Contact forces on a line: energy bounds for AAABC with masses 1 : 1 : 2

Particles on a continuous line, at zero total momentum, have H = Σpᵢ²/2mᵢ − Σgᵢⱼ δ(xᵢ − xⱼ), with ħ = 1, masses m_A = 1, m_B = 1 and m_C = 2, and couplings g_AA = 2, g_AB = 4, g_AC = 1 and g_BC = 1. Like particles are bosons. Bound the bottom E of the spectrum of AAABC, and test its stability.

Bounds given as decimals are rounded outwards (lower ones down, upper ones up), and decimal values of ε down. Percentages come from the printed numbers.

Pairs. If the kinetic energy is shared out as Σaᵢⱼpᵢⱼ², with pᵢⱼ conjugate to xᵢ − xⱼ, each attractive pair contributes at least −g²/4a. With μ the reduced mass, the naive a = 1/(8μ) drops the pairs' overall motion, and Hall and Post's a = (mᵢ + mⱼ)/(2μΣm) does not. Their optimized version also mixes spectators' momenta into each pᵢⱼ (particles are numbered alphabetically). Percentages are gaps to the best upper bound, relative to its size.
The attractive pairs AA, AB, AC and BC get a = (1/4, 1/4, 3/16, 3/16) and E ≥ 3 × (−4) + 3 × (−16) + 3 × (−4/3) − 4/3 = −196/3 (130%), or a = (1/3, 1/3, 3/8, 3/8) and E ≥ 3 × (−3) + 3 × (−12) + 3 × (−2/3) − 2/3 = −143/3 (68%). With p₁₂ = (p₁ − p₂)/2, p₁₄ = (p₁ − p₄)/2 − (1/10)(p₂ + p₃) − (1/20)p₅, p₁₅ = (p₁ − p₅)/2 + (1/10)(p₂ + p₃) + (2/15)p₄ and p₄₅ = (p₄ − p₅)/2 + (5/28)(p₁ + p₂ + p₃), the shares can be a = (0.34047, 0.59652, 0.18685, 0.16276), rounded down, and E ≥ −34.48 (21%).

Orderings. Cut space into the orderings of the particles, and split each contact's g into shares y and y′ for the two orderings that meet there. In one ordering, give the particles numbers u that step up by y from left to right. Completing the squares |∂ᵢΨ + 2mᵢuᵢΨ|², with Σmu shifted to 0, absorbs those shares and leaves the energy ε = −2[Σmu² − (Σmu)²/Σm], so E ≥ min ε. One choice is y = g/2. Another is Barta's, 2mᵢuᵢ = −∂ᵢ ln ψ for ψ = exp(−Σκᵢⱼ|xᵢ − xⱼ|) with κ = μg, and then ε is ψ's local energy. Mirror images are counted together.
Here κ = 1 (AA), 2 (AB), 2/3 (AC) and 2/3 (BC).
ordering | ε for y = g/2 | 2mu from ψ | its ε
AAABC | −113/3 | −14/3, −8/3, −2/3, 16/3, 8/3 | −92/3
AAACB | −38/3 | −14/3, −8/3, −2/3, 4/3, 20/3 | −112/3
AABAC | −173/3 | −14/3, −8/3, 4/3, 10/3, 8/3 | −68/3
AABCA | −26 | −14/3, −8/3, 4/3, 4/3, 14/3 | −80/3
AACAB | −53/3 | −14/3, −8/3, 0, 2/3, 20/3 | −332/9
AACBA | −53/3 | −14/3, −8/3, 0, 8/3, 14/3 | −260/9
ABAAC | −149/3 | −14/3, −8/3, 4/3, 10/3, 8/3 | −68/3
ABACA | −113/3 | −14/3, −8/3, 4/3, 4/3, 14/3 | −80/3
ACAAB | −65/3 | −14/3, −4/3, −4/3, 2/3, 20/3 | −104/3
BAAAC | −31 | −20/3, −2/3, 4/3, 10/3, 8/3 | −92/3
Halving is limited by AABAC, where u = (0, 1, 3, 5, 11/2) and E ≥ −2[191/2 − 20²/6] = −173/3 (103%). Barta's choice is limited by AAACB, and gives E ≥ −112/3 (31%).

Best shares. Maximizing min ε, with y + y′ ≥ g at each contact, is a convex problem, whose solution is rounded here. The last column compares its multipliers with the orderings' probabilities in the best one-term trial state, each rounded so that they add up to 1.
ordering | y | ε | probability
AAABC | 1, 1, 2.612, −1.336 | −28.60 | 0.111 / 0.115
AAACB | 1, 1, 0.624, 2.336 | −28.60 | 0.073 / 0.062
AABAC | 1, 1.968, 1.388, −0.817 | −28.60 | 0.121 / 0.142
AABCA | 1, 2.068, −0.127, 1.817 | −28.60 | 0.102 / 0.101
AACAB | 1, 1.106, 0.376, 2.54 | −28.61 | 0.081 / 0.066
AACBA | 1, 1.21, 1.127, 1.46 | −28.60 | 0.093 / 0.087
ABAAC | 1.349, 2.032, 1, −0.705 | −28.60 | 0.121 / 0.142
ABACA | 1.413, 1.932, −0.21, 1.705 | −28.61 | 0.103 / 0.100
ACAAB | 1.599, −0.106, 1, 2.587 | −28.60 | 0.090 / 0.077
BAAAC | 2.651, 1, 1, −0.599 | −28.60 | 0.105 / 0.108
So E ≥ −28.61, and with six decimals in y, E ≥ −28.60 (0.70%, 0.1 s).

Upper bounds. The state exp(−Σ c × gap between neighbours) is continuous if each rate c depends only on the two groups that the gap separates, and an ordering then has weight Π1/c, as does its mirror image.
Barta's ψ has c = 14/3 (A|AABC), 20/3 (B|AAAC), 8/3 (C|AAAB), 22/3 (AA|ABC), 22/3 (AB|AAC), 6 (AC|AAB) and 8 (BC|AAA), and the weighted mean of its ε gives E ≤ −28.07. Rates (4.8, 6.3, 3.4, 7.5, 7.5, 6.5, 8) give −28.34, and a sum of six such terms gives −28.40 (7.0 s).

Result. The same method bounds the fragments, whose energies are the break-up thresholds. For the whole cluster, −28.60 ≤ E ≤ −28.40. The thresholds obey E(AAAB) ≥ −23.44, E(AABC) ≥ −14.52, E(AAB) + E(AC) ≥ −11.83 and E(AAAC) ≥ −6.51, and the rest are no lower than the last, so AAABC is stable by at least 4.9.